Moment hierarchy for the spin-1/2 XY model in a field on a modulated simple cubic lattice, J = (1, 0.8, −0.5), h = 1.5

Spins 1/2 with Pauli matrices X, Y, Z sit on an infinite simple cubic lattice with a periodic pattern of couplings. Its 3D cell has four sites (A1 to A4), and A4(1,0,0) is A4 shifted by (1,0,0) cells. Each cell's twelve bonds form three symmetry classes:
class 1, J₁ = 1: A1–A2, A1–A3, A2–A4, A3–A4 (making squares)
class 2, J₂ = 0.8: A1–A4(1,0,0), A1–A4(1,1,1), A2–A3(0,−1,0), A2–A3(0,0,1) (making chains)
class 3, J₃ = −0.5: A1–A2(1,1,0), A1–A3(1,0,1), A2–A4(1,0,1), A3–A4(1,1,0) (making squares)
H = Σ J (XᵢXⱼ + YᵢYⱼ) − h Σ Zᵢ counts each bond once, with h = 1.5. Bound the ground-state energy per site, e.

Bounds and proved ranges are rounded outwards (lower ends down, upper ends up), and a tiny safety margin can shift even round values. Gaps and percentages come from the printed numbers.

Let t₁, t₂, t₃ be the means of ⟨XX + YY⟩ over each class and m that of ⟨Z⟩ over the sites. Then e = t₁ + 0.8 t₂ − 0.5 t₃ − 1.5 m. Averaged over spin rotations about z, a bond has ⟨XX⟩ = ⟨YY⟩ = t/2. Squares give a first bound. Products are symmetrized, so that anticommuting strings cancel, and a string outside H is bounded by ±1.
Call A1 site 0 and A2, A3, A4(1,0,0), A4(1,1,1), A2(1,1,0), A3(1,0,1) sites 1 to 6, with T₁ = X₀X₁+X₀X₂+Y₀Y₁+Y₀Y₂, T₂ = X₀X₃+X₀X₄+Y₀Y₃+Y₀Y₄, T₃ = X₀X₅+X₀X₆+Y₀Y₅+Y₀Y₆ and T₄ = Z₀. For V = −2.56 − 0.33 T₁ − 0.27 T₂ + 0.17 T₃ + T₄,
  0 ≤ V² = 6.5536 + 1.6896 T₁ + 1.3824 T₂ − 0.8704 T₃ − 5.12 T₄ + 0.1089 T₁² + 0.1782 T₁T₂ − 0.1122 T₁T₃ − 0.66 T₁T₄ + 0.0729 T₂² − 0.0918 T₂T₃ − 0.54 T₂T₄ + 0.0289 T₃² + 0.34 T₃T₄ + T₄².
On average T₁ = 2t₁, T₂ = 2t₂, T₃ = 2t₃, T₄ = m, T₁² ≤ 12, T₁T₂ ≤ 8, T₁T₃ ≥ −8, T₁T₄ = 0, T₂² ≤ 12, T₂T₃ ≥ −8, T₂T₄ = 0, T₃² ≤ 12, T₃T₄ = 0 and T₄² = 1, so 3.3792 t₁ + 2.7648 t₂ − 1.7408 t₃ − 5.12 m ≥ −13.1396.
Multiplying by 0.2894 gives e ≥ −3.80261 + R, with the remainder R = 0.02206 t₁ − 0.00014 t₂ + 0.00379 t₃ − 0.01828 m (rounded away from zero). Since t₁ ≥ −2, t₂ ≤ 2, t₃ ≥ −2 and m ≤ 1, R ≥ −0.07026. So e ≥ −3.8729.

Any state bounds e from above. These repeat a unit along the given cell vectors, perhaps with commuting or disjoint gates on top, so that interval arithmetic can evaluate them on the infinite lattice.
optimized unit | repeated by | e ≤
16 unentangled spins | (2,1,1) (0,1,1) (0,1,−1) | −2.0308
16 spins with 48 commuting gates exp(−iθSᶻSᶻ), one a bond, in local axes | (2,1,1) (0,1,1) (0,1,−1) | −2.0967
one 16-site cluster | (2,1,1) (0,1,1) (0,1,−1) | −2.0935
one 16-site cluster joined by four 4-site gates | (2,1,1) (0,1,1) (0,1,−1) | −2.1020

The matrix ⟨P†Q⟩ over any list of operators is positive semidefinite in every state. A ground state averaged over symmetries keeps its energy, so entries can be equated under translations and 16 point operations, and many vanish or coincide by spin symmetries and time reversal. Optimizing over the remaining entries, or moments, is a semidefinite program, whose dual certificate is verified in interval arithmetic. The list is centred on A1, with 1 included, and reach is the sum of an operator's sites' distances from the centre, in bonds. For example, with A1, A2, A4(1,0,0), A2(1,1,0) as sites 0 to 3, the matrix's real part includes
P \ Q | X₀ | X₁ | X₂ | iZ₀Y₂ | iZ₀Y₃
X₀ | 1 | (1/2)t₁ | (1/2)t₂ | (1/2)t₂ | (1/2)t₃
X₁ | (1/2)t₁ | 1 | ⟨X₁X₂⟩ | 0 | 0
X₂ | (1/2)t₂ | ⟨X₁X₂⟩ | 1 | −⟨Z₀Z₂⟩ | 0
iZ₀Y₂ | (1/2)t₂ | 0 | −⟨Z₀Z₂⟩ | 1 | ⟨X₁X₂⟩
iZ₀Y₃ | (1/2)t₃ | 0 | 0 | ⟨X₁X₂⟩ | 1

rung | operators added (how many) | moments | e ≥ | relative gap to −2.1020 | uncertified t₁, t₂, t₃, m | seconds
1 | X, Y, Z to reach 1 (21); H's own bond strings to reach 1 (12) | 30 | −2.6632 | 27% | −1.11, −0.71, 0.78, 0.40 | <0.1
2 | X, Y, Z to reach 2 (75) | 110 | −2.6250 | 25% | −1.00, −0.66, 0.98, 0.40 | <0.1
3 | other Pauli strings on bonds to reach 1 (42) | 202 | −2.3297 | 11% | −0.96, −0.55, 0.79, 0.36 | 0.1
4 | products of spins two steps apart to reach 2 (297) | 1358 | −2.2481 | 7.0% | −0.97, −0.50, 0.75, 0.33 | 2
5 | H's own bond strings to reach 3 (72); three-spin products to reach 2 (405) | 2756 | −2.2098 | 5.1% | −0.96, −0.45, 0.74, 0.35 | 25
Three-spin products live on connected triples.

Starting from rung 4's −2.2481, each group of operators is either dropped or extended by one shell, and the extensions' gains were used to choose rung 5:
operators | e ≥ if dropped | next reach (how many) | moments | e ≥ if extended
X, Y, Z | −2.2827 | 3 (189) | 2310 | −2.2363
H's own bond strings | −2.2738 | 3 (72) | 2029 | −2.2372
other Pauli strings on bonds | −2.2858 | 3 (252) | 3162 | −2.2261
products of spins two steps apart | −2.3297 | not run | – | –
three-spin products | absent | 2 (405) | 1511 | −2.2191
Dropping products of spins two steps apart costs most, 0.0816 or 56% of that rung's gap. Of the extensions that were run, that of three-spin products gains most, 0.029 or 20% of that rung's gap.

Rung 5 raises the −3.8729 worked out above to −2.2098, with a separate certificate that isn't printed. So −2.2098 ≤ e ≤ −2.1020, which is 0.0712 to 0.1790 below the unentangled state's −2.0308. Diagonalizing 16 sites with periods (1,2,2) (1,0,0) (0,1,−1) gives an uncertified −2.1050. Minimizing and maximizing a mean under rung 4 and e ≤ −2.1020 bounds it too.
symmetry-averaged mean | rung 5, uncertified | best trial state | proved range
t₁ | −0.959 | −0.858 | −1.252 to −0.556
t₂ | −0.447 | −0.355 | −0.959 to −0.083
t₃ | 0.735 | 0.724 | not run
m | 0.350 | 0.399 | 0.078 to 0.611
XX on A1–A4 (2 steps) | 0.448 | not run | 0.131 to 0.637
XX on A1–A2(1,0,0) (2 steps) | 0.038 | not run | −0.093 to 0.275
XX on A1–A1(1,0,0) (3 steps) | −0.192 | not run | −0.478 to 0.217
XX on A1–A1(0,1,0) (3 steps) | 0.152 | not run | not run
XX on A1–A2(−1,0,0) (4 steps) | 0.005 | not run | not run

At other values of h, rung 4 and a state with commuting gates, its repeating unit and angles chosen afresh for each row, give these bounds, beside the rung's uncertified means:
h | e ≥ | e ≤ | relative gap | t₁ | t₂ | t₃ | m | XX on A1–A4
0 | −1.9983 | −1.8031 | 11% | −1.14 | −0.58 | 0.80 | 0.00 | 0.47
0.5 | −2.0256 | −1.8353 | 10% | −1.12 | −0.57 | 0.79 | 0.11 | 0.46
1 | −2.1092 | −1.9324 | 9.1% | −1.06 | −0.54 | 0.78 | 0.22 | 0.45
2 | −2.4461 | −2.3313 | 4.9% | −0.84 | −0.43 | 0.69 | 0.46 | 0.40
2.5 | −2.7121 | −2.6402 | 2.7% | −0.65 | −0.32 | 0.56 | 0.61 | 0.33
3.5 | −3.5001 | −3.4999 | 0.0057% | −0.0001 | 0.00 | 0.0001 | 1.00 | 0.00